Five quantum particles joined as a network of 5 bonds: bounds from springs

Five distinguishable particles of mass 1, except that number 1 has mass 10, move in the three-dimensional continuum at zero total momentum. They are bonded along 15, 23, 24, 34, 45, and H = Σpᵢ²/2mᵢ + Σ_bonds v(r), with ħ = 1. Bound the ground-state energy E for v = −1/r and v = r.

Bounds are rounded outwards (lower ones down, upper ones up), and the constants in their formulas in the safe direction. Percentages come from the printed numbers.

If the kinetic energy is at least Σap², with each p conjugate to its bond, then E is at least the sum of the lowest levels e(a) of ap² + v. The naive split divides each particle's 1/2m equally among its bonds. Any springs kr²/2 on the bonds give a split that wastes nothing: if their ground state has ⟨r²⟩ = (3/2)D on a bond, then a = kD²/2 and p = Σₗ⟨rₗ·r⟩pₗ/⟨r²⟩ (optimized Hall–Post). In the tables D, a and e are rounded down in turn, and sums count each bond of a row. For k = 1 the normal modes' z = ω² solve (z − 3)(10z³ − 61z² + 85z − 14) = 0, and are 0.190, 1.79, 3, 4.12, so Σω = ΣD ≈ 5.536.
bonds | naive a | D | a
15 | 1/20 + 1/4 = 3/10 | 0.92352 | 0.42644
23 | 1/4 + 1/4 = 1/2 | 1.15470 | 0.66666
24, 34 | 1/4 + 1/6 = 5/12 | 1.11532 | 0.62196
45 | 1/6 + 1/4 = 5/12 | 1.22668 | 0.75237

For v = −1/r, scaling gives e(a) = −0.25/a. The best springs obey k ∝ 1/D^(3/2), solved by iteration (0.05 s) and rounded.
bond | naive e | e at k = 1 | tuned k | D | a | e
15 | −0.8334 | −0.5863 | 1 | 0.9782 | 0.4784 | −0.5226
23 | −0.5000 | −0.3751 | 0.4 | 1.8033 | 0.6503 | −0.3845
24 (×2) | −0.6000 | −0.4020 | 0.43 | 1.7133 | 0.6311 | −0.3962
45 | −0.6000 | −0.3323 | 0.37 | 1.8974 | 0.6660 | −0.3754
Summing over bonds gives E ≥ −3.1334 (naive), −2.0977 (k = 1) and −2.0749 (tuned k). Parabolas α + 0.101 kr²/2 that touch v lie above it, so envelope theory gives Σα + (3/2)Σω ≤ −2.7692 + 5.8128 × √0.101, and E ≤ −0.9218. A Gaussian with variances sD has ⟨H⟩ ≤ 1.4532/s − 3.1992/√s, so E ≤ −1.7607 at s = 0.825. Write it as exp(−ρ²/4s). Any function of this hyperradius ρ sees at most −0.48440∇² − 10.372/ρ in 12 dimensions, the operator that reproduces those terms, so E ≤ −1.8354. A sum of 50 Gaussians reaches −1.9787 (5.3 s).
Thus −2.0749 ≤ E ≤ −1.9787. Relative to the best upper bound, the three splits fall short by 58%, 6.0% and 4.9%, and the envelope misses by 53%. Tuning the springs closes 19% of the gap left at k = 1.

For v = r, scaling gives e(a) ≥ 2.3381 a^(1/3). The best springs obey k ∝ 1/√D, solved by iteration (0.04 s) and rounded.
bond | naive e | e at k = 1 | tuned k | D | a | e
15 | 1.5652 | 1.75987 | 1 | 0.93421 | 0.43637 | 1.77343
23 | 1.8557 | 2.04251 | 0.87 | 1.23325 | 0.66159 | 2.03732
24 (×2) | 1.7463 | 1.99580 | 0.89 | 1.18560 | 0.62551 | 1.99959
45 | 1.7463 | 2.12654 | 0.84 | 1.32407 | 0.73632 | 2.11130
Summing over bonds gives E ≥ 8.6598 (naive), 9.92052 (k = 1) and 9.92123 (tuned k). Parabolas α + 0.798 kr²/2 that touch v lie above it, so envelope theory gives Σα + (3/2)Σω ≤ 3.5007 + 7.8447 × √0.798, and E ≤ 10.5085. A Gaussian with variances sD has ⟨H⟩ ≤ 1.9612/s + 8.6259 √s, so E ≤ 9.9498 at s = 0.591. Functions of its hyperradius see at most −0.65374∇² + 2.5425 ρ in 12 dimensions, so E ≤ 9.9409. A sum of 50 Gaussians reaches 9.9288 (2.0 s).
Thus 9.92123 ≤ E ≤ 9.9288. Relative to the best upper bound, the three splits fall short by 13%, 0.083% and 0.076%, and the envelope misses by 5.8%. Tuning the springs closes 9% of the gap left at k = 1.